Rydberg blockade on a king's graph with vacancies (20 atoms), at detuning Δ = 1.5

20 atoms sit on a square grid of spacing 1 (dots are empty):
  1  2  3  4  5
  6  7  .  8  .
  .  9 10 11 12
  . 13 14 15 16
 17 18 19 20  .
A radius of 1.6 blockades 47 pairs. No such pair may be doubly excited. In units of half the Rabi frequency, H = −Σ σˣᵢ − Δk on the allowed configurations, where k counts excited atoms and Δ = 1.5. Bound the lowest energy E₀.

Bounds, including those on Hψ/ψ, ⟨k⟩ and the cliques' levels, are rounded outwards (lower ones down, upper ones up). Widths come from the printed bounds.

Keeping the blockade only inside the cliques {1,2,6,7}, {3}, {4,5,8}, {9,10,13,14}, {11,12,15,16}, {17,18}, {19,20} enlarges the space, which can only lower the energy. Each clique is then a superatom whose drive grows as √size, with lowest level −(1.5 + √(2.25 + 4×4))/2 > −2.887, −(1.5 + √(2.25 + 4×3))/2 > −2.638, −(1.5 + √(2.25 + 4×2))/2 > −2.351 and −(1.5 + √(2.25 + 4×1))/2 = −2, so E₀ ≥ −3×2.887 − 2.638 − 2×2.351 − 2 = −18.001.

Off-diagonal elements are ≤ 0, so E₀ ≥ min Hψ/ψ for any ψ > 0 (Barta). The N(k) configurations with k excitations leave at most F(k) atoms free to be excited. Take ψ = 0.88ᵏ. Then Hψ/ψ (last column) is lowest for an excited set that leaves the most free:
k | N | such a set | its free atoms | F | −k/0.88 − 1.5k − 0.88F ≥
0 | 1 | {} | {1…20} | 20 | −17.6
1 | 20 | {5} | {1,2,3,6,7,9…20} | 17 | −17.6
2 | 143 | {3,5} | {1,6,9…20} | 14 | −17.6
3 | 461 | {1,3,5} | {9…20} | 12 | −18.47
4 | 691 | {1,3,5,17} | {9,10,11,12,14,15,16,19,20} | 9 | −18.47
5 | 459 | {1,3,5,9,17} | {11,12,15,16,19,20} | 6 | −18.47
6 | 138 | {1,3,5,9,17,19} | {11,12,16} | 3 | −18.46
7 | 15 | {1,3,5,9,11,17,19} | {} | 0 | −18.46
So this ψ gives E₀ ≥ −18.47. From above, ψ = 1.3ᵏ weights the rows by N×1.69ᵏ ≈ 1, 33.8, 408, 2225, 5637, 6328, 3215, 591. The unrounded weights give ⟨k⟩ ≥ 4.617, so E₀ ≤ −(1.5 + 2/1.3)⟨k⟩ ≤ −14.02.

Now let ψ be any function of k. Barta gives E₀ ≥ −18.44 if every ratio r(k) = ψ(k+1)/ψ(k) has F(k)r(k) ≤ 18.44 − 1.5k − k/r(k−1). Rounding each down:
  r(0) = 18.44/20 → 0.922
  r(1) = (18.44 − 1.5 − 1/0.922)/17 → 0.9326
  r(2) = (18.44 − 3 − 2/0.9326)/14 → 0.9496
  r(3) = (18.44 − 4.5 − 3/0.9496)/12 → 0.8983
  r(4) = (18.44 − 6 − 4/0.8983)/9 → 0.8874
  r(5) = (18.44 − 7.5 − 5/0.8874)/6 → 0.8842
  r(6) = (18.44 − 9 − 6/0.8842)/3 → 0.8847
and finally 18.44 − 10.5 − 7/0.8847 ≈ 0.028 ≥ 0. This is a tridiagonal eigenproblem with squared off-diagonals (k+1)F(k) = 20, 34, 42, 48, 45, 36, 21. Rayleigh's upper bound replaces F(k) by its mean (k+1)N(k+1)/N(k), giving 20, 2²×143/20 ≈ 28.6, 3²×461/143 ≈ 29.0, 4²×691/461 ≈ 24.0, 5²×459/691 ≈ 16.6, 6²×138/459 ≈ 10.8, 7²×15/138 ≈ 5.33.

Barta's and Rayleigh's bounds, each optimized separately, with parameters counted after symmetry and widths relative to the 4.885 that driving provably gains below −10.5:
  ψ(k), from the two tridiagonal eigenvalues (7 parameters): [−18.4373, −14.1813], 87%
  a factor per excited atom (20 parameters, 0.1 s): [−16.8371, −15.3051], 31%
  × a function of k (26 parameters, 0.1 s): [−16.4702, −15.3119], 24%
  × a factor per free atom (43 parameters, 0.9 s): [−15.6598, −15.3759], 5.8%
  × pair factors at distance 2 in the blockade graph (93 parameters, 5 s): [−15.5433, −15.3794], 3.4%
  eigenvector (all 1928 configurations): [−15.3851, −15.3850]

Eigenvectors also give E₀ ≥ −14.1487 at Δ = 1.25 and −16.6983 at 1.75. By concavity in Δ, the ground state's ⟨k⟩ lies between 4(15.385 − 14.1487) = 4.9452 and 4(16.6983 − 15.385) = 5.2532.